A sum of squares for two coupled anharmonic coordinates

(a) A particle in two dimensions has H = −∇² + V with V = x⁴/4 + 9y⁴ + xy²/4 + x²/4 − xy (ħ²/2m = 1). E₀ is its lowest energy. Enclose E₀ between a sum of squares and a Gaussian.
(b) As in (a), with V = x⁴/4 + 9y⁴ + xy² + x²/4 − xy.
(c) As in (a), with V = x⁴/4 + 9y⁴ + 2xy² + x²/4 − xy.

Bounds are rounded outwards (lower ones down, upper ones up). Gaps and percentages come from the rounded numbers as printed.

(a) For any real vector field W, H = ΣAᵢ†Aᵢ + U with Aᵢ = ∂ᵢ + Wᵢ and U = V + div W − |W|². So E₀ ≥ min U.

W = (2x/3, 2y/3) has div W = 4/3 and |W|² = 4x²/9 + 4y²/9, so
  U = x⁴/4 + 9y⁴ + xy²/4 − 7x²/36 − xy − 4y²/9 + 4/3
    = (1/4)(x² − 2y² − 8/9)² + 8(y² + x/64 − 11/96)² + (xy − 1/4)² + (127/512)(x − 128y/127 + 22/381)² + (63/254)(y + 11/189)² + 2923/3024
and E₀ ≥ 2923/3024 > 0.966.

W = (x/2, 2y) has div W = 5/2 and |W|² = x²/4 + 4y², so
  U = x⁴/4 + 9y⁴ + xy²/4 − xy − 4y² + 5/2
    = (1/4)(x² − 3y²/2 − 1/2)² + (135/16)(y² − 13/45)² + (3/4)(xy + y/6 − 1/3)² + (1/4)(x − y)² + (11/48)(y + 2/11)² + 271/165
and E₀ ≥ 271/165 > 1.642.

Upper bound. Let ψ² be Gaussian with covariance C = [[α, κ], [κ, β]] and mean (x₀, y₀), so that its kinetic energy is tr C⁻¹/4. Here ⟨V⟩ = x₀⁴/4 + 3x₀²α/2 + 3α²/4 + 9y₀⁴ + 54y₀²β + 27β² + x₀y₀²/4 + x₀β/4 + y₀κ/2 + x₀²/4 + α/4 − x₀y₀ − κ. With α = 1/2, β = 1/6, κ = 0, x₀ = 0 and y₀ = 0, E₀ ≤ (1/2 + 3/2) + (3/16 + 3/4 + 1/8) = 49/16 < 3.063.

So 1.642 ≤ E₀ ≤ 3.063, a gap of 47% of the zero-point energy (3.02). Numerically (uncertified) E₀ ≈ 2.9970. On the same scale the lower bounds 0.966 and 1.642 miss it by 67% and 45%, and the upper by 2.2%.

(b) W = (x/2, y/2) has div W = 1 and |W|² = x²/4 + y²/4, so
  U = x⁴/4 + 9y⁴ + xy² − xy − y²/4 + 1
    = (1/4)(x² − 4y²)² + 5(y² − 1/8)² + 2(xy + y/4 − 1/4)² + (7/8)(y + 1/7)² + 349/448
and E₀ ≥ 349/448 > 0.779.

W = (x/2, 2y) has div W = 5/2 and |W|² = x²/4 + 4y², so
  U = x⁴/4 + 9y⁴ + xy² − xy − 4y² + 5/2
    = (1/4)(x² − 2y²)² + 8(y² − 5/16)² + (xy + y/2 − 1/2)² + (3/4)(y + 1/3)² + 133/96
and E₀ ≥ 133/96 > 1.385.

W = (5x/6 − y/6 + 1/6, 13y/6 − x/6) has div W = 3 and |W|² = 13x²/18 − xy + 85y²/18 + 5x/18 − y/18 + 1/36, so
  U = x⁴/4 + 9y⁴ + xy² − 17x²/36 − 85y²/18 − 5x/18 + y/18 + 107/36
    = (1/4)(x² − 103/90)² + 9(y² + x/18 − 217/810)² + (13/180)(x − 8/117)² + (1/10)(y + 5/18)² + 93169/46800
and E₀ ≥ 93169/46800 > 1.990.

Upper bound. Here ⟨V⟩ = x₀⁴/4 + 3x₀²α/2 + 3α²/4 + 9y₀⁴ + 54y₀²β + 27β² + x₀y₀² + x₀β + 2y₀κ + x₀²/4 + α/4 − x₀y₀ − κ. With α = 1/2, β = 1/6, κ = 0, x₀ = 0 and y₀ = 0, E₀ ≤ (1/2 + 3/2) + (3/16 + 3/4 + 1/8) = 49/16 < 3.063.

So 1.990 ≤ E₀ ≤ 3.063, a gap of 35% of the zero-point energy (3.03). Numerically (uncertified) E₀ ≈ 2.9873. On the same scale the lower bounds 0.779, 1.385 and 1.990 miss it by 73%, 53% and 33%, and the upper by 2.5%.

(c) W = (x/2, y/2) has div W = 1 and |W|² = x²/4 + y²/4, so
  U = x⁴/4 + 9y⁴ + 2xy² − xy − y²/4 + 1
    = (1/4)(x² − 2y² − 1)² + 8(y² + 3x/32 − 7/64)² + (xy + y/4 − 1/4)² + (55/128)(x − 32y/55 + 21/110)² + (257/880)(y + 97/257)² + 1099/2056
and E₀ ≥ 1099/2056 > 0.53.

W = (x/2, 3y/2) has div W = 2 and |W|² = x²/4 + 9y²/4, so
  U = x⁴/4 + 9y⁴ + 2xy² − xy − 9y²/4 + 2
    = (1/4)(x² − 2y² − 1)² + 8(y² + 3x/32 − 15/64)² + (xy + y/4 − 1/4)² + (55/128)(x − 32y/55 + 9/22)² + (257/880)(y + 145/257)² + 2227/2056
and E₀ ≥ 2227/2056 > 1.08.

W = (2x/3 − y/6 + 1/3, −x/6 + 2y + 1/30) has div W = 8/3 and |W|² = 17x²/36 − 8xy/9 + 145y²/36 + 13x/30 + y/45 + 101/900, so
  U = x⁴/4 + 9y⁴ + 2xy² − 2x²/9 − xy/9 − 145y²/36 − 13x/30 − y/45 + 2299/900
    = (1/4)(x² − y²/4 − 25/36)² + (575/64)(y² + 64x/575 − 407/1725)² + (1/8)(xy − 11/45)² + (63/4600)(x − 115y/63 + 38/27)² + (5/63)(y + 91/300)² + 11351/6000
and E₀ ≥ 11351/6000 > 1.89.

Upper bound. Here ⟨V⟩ = x₀⁴/4 + 3x₀²α/2 + 3α²/4 + 9y₀⁴ + 54y₀²β + 27β² + 2x₀y₀² + 2x₀β + 4y₀κ + x₀²/4 + α/4 − x₀y₀ − κ. With α = 1/2, β = 1/6, κ = 0, x₀ = −1/6 and y₀ = 0, E₀ ≤ (1/2 + 3/2) + (1081/5184 + 3/4 − 1/18 + 19/144) = 15733/5184 < 3.04.

So 1.89 ≤ E₀ ≤ 3.04, a gap of 38% of the zero-point energy (3.06). Numerically (uncertified) E₀ ≈ 2.956. On the same scale the lower bounds 0.53, 1.08 and 1.89 miss it by 79%, 61% and 35%, and the upper by 2.7%.